Casimir bounds for spins 2 on a dodecagonal bipyramid

All 14 sites have spin s = 2. H = Σ J Sᵢ·Sⱼ over 36 bonds:
J = 1 on the path 1–2–…–13, 1–12, 1–13, 1–14, 2–13, 2–14, 3–13, 3–14, 4–13, 4–14, 5–13, 5–14, 6–13, 6–14, 7–13, 7–14, 8–13, 8–14, 9–13, 9–14, 10–13, 10–14, 11–13, 11–14, 12–14
Bound E₀, the lowest of its 6.1×10⁹ energies, by splitting H into solvable pieces.

Bounds are rounded outwards (lower ones down, upper ones up). Gaps, the slack and its shares come from the printed numbers.

If H is a sum of pieces, E₀ is at least the sum of their lowest eigenvalues. S(A) sums the spins on the sites A, so S(A)² = Σ s(s+1) + 2Σ Sᵢ·Sⱼ. Two such spins of sizes a and b, coupled to c (written a ⊗ b → c), have S(A)·S(B) = [c(c+1) − a(a+1) − b(b+1)]/2. Images are under the 48 symmetries generated by (2 12)(3 11)(4 10)(5 9)(6 8), (13 14) and (1 2 3 4 5 6 7 8 9 10 11 12).

Minimizing each bond, E₀ ≥ −36×2×(2 + 1) = −216. That would need S₁₃·S(1…12) = −12×6 = −72, below its minimum −50.

A star is a site with some of its neighbours. A linear program shares the couplings among stars:
  0.5 S₁₃·S(1…12) ≥ −0.5×2×(24 + 1) = −25; likewise S₁₄·S(1…12)
  0.5 S₁·S(2,12,13,14) ≥ −0.5×2×(8 + 1) = −9 [12 images]
Pairs in several pieces get their full J: 2×0.5 = 1 on 1–2, 1–13 (and pairs equivalent by symmetry). So E₀ ≥ −2×25 − 12×9 = −158. No weights do better: ⟨Sᵢ·Sⱼ⟩ = −29/6 on 1–2; −25/6 on 1–13 (and images) obeys all such inequalities at this energy. But it makes S(1,2,13)² = 18 + 2×(−29/6 − 2×25/6) = −25/3, below its minimum 0.

Adding triangles:
  0.25 S(1,2,13)² ≥ 0 [24 images]
Pairs in several pieces get their full J: 2×0.5 = 1 on 1–2, 1–13 (and pairs equivalent by symmetry). Subtract the squares' s(s+1) terms, 18×6 = 108. So E₀ ≥ −108. Bicliques such as S(13,14)·S(1…12) gain nothing.

S(A)², S(B)² and S(A)·S(B) commute, so mixed pieces are solvable too, bonded or not:
  0.5 S₁·S(2,12,13,14) + 0.125 S(2,12,13,14)² is least at 2 ⊗ 4 → 2: 0.5×(−10) + 0.125×20 = −2.5 [12 images]
  −0.25 S₁·S₃ ≥ −0.25×2×2 = −1 [12 images]
  −3 S₁₃·S₁₄ ≥ −3×2×2 = −12
Pairs in several pieces get their full J: 2×0.5 = 1 on 1–2; 0.25 − 0.25 = 0 on 1–3; 0.5 + 2×0.25 = 1 on 1–13; 12×0.25 − 3 = 0 on 13–14 (and pairs equivalent by symmetry). Subtract the squares' s(s+1) terms, 6×6 = 36. So E₀ ≥ −12×2.5 − 12×1 − 12 − 36 = −90.

Any state's mean energy bounds E₀ from above. A collinear state with 2, 4, 6, 8, 10, 12 down frustrates 1–13, 1–14, 3–13, 3–14, 5–13, 5–14, 7–13, 7–14, 9–13, 9–14, 11–13, 11–14 and gives −24×4 + 12×4 = −48. In a coupled state Sᵢ acts as gᵢS(A) (projection theorem), with g = 1 at first. Joining A to B adds the energy K times the product S(A)·S(B), where K = Σ J gᵢgⱼ over the bonds between them:
  Align S(1,3,5,7,9,11) to 12: g = 1/6.
  Align S(2,4,6,8,10,12) to 12: g = 1/6.
  Align S(13,14) to 4: g = 1/2.
  S(1,3,5,7,9,11) with S(2,4,6,8,10,12), 12 ⊗ 12 → 11: product (132 − 156 − 156)/2 = −90, K = 12×1×(1/6)×(1/6) = 1/3, energy −30; g scales by 1/2 and 1/2.
  S(1…12) with S(13,14), 11 ⊗ 4 → 7: product (56 − 132 − 20)/2 = −48, K = 24×1×(1/12)×(1/2) = 1, energy −48.
So E₀ ≤ −30 − 48 = −78, with S = 7.

method | certified E₀ | relative gap to −81.004
36 bonds | ≥ −216.000 | 167%
+ 8298 stars | ≥ −158.000 | 95.1%
+ 24 triangles | ≥ −108.000 | 33%
+ 4119 bicliques | ≥ −108.000 | 33%
25 pieces as above | ≥ −90.000 | 11%
SDP, ⟨O†O⟩ ≥ 0 for O linear in the spins (8 moments, <0.1 s) | ≥ −108.001 | 33%
SDP, O quadratic (186 moments, 0.3 s) | ≥ −82.147 | 1.4%
collinear | ≤ −48.000 | 41%
coupled | ≤ −78.000 | 3.7%
matrix-product state (80 multiplets kept, S = 7, 5 s) | ≤ −81.004 | 0

Uncertified ⟨Sᵢ·Sⱼ⟩, averaged over images, in the matrix-product state (coupled state in brackets): −2.75 (−2.50) on 1–2, −2.00 (−2.00) on 1–13. The last split's slack, −81.004 + 90 = 8.996, divides among its pieces by how far their means in that state (from unrounded correlations) exceed their minima:
piece | mean | minimum | share with images
0.5 S₁·S(2,12,13,14) + 0.125 S(2,12,13,14)² | −1.813 | −2.5 | 92%
−0.25 S₁·S₃ | −0.937 | −1 | 8%
−3 S₁₃·S₁₄ | −11.999 | −12 | <0.5%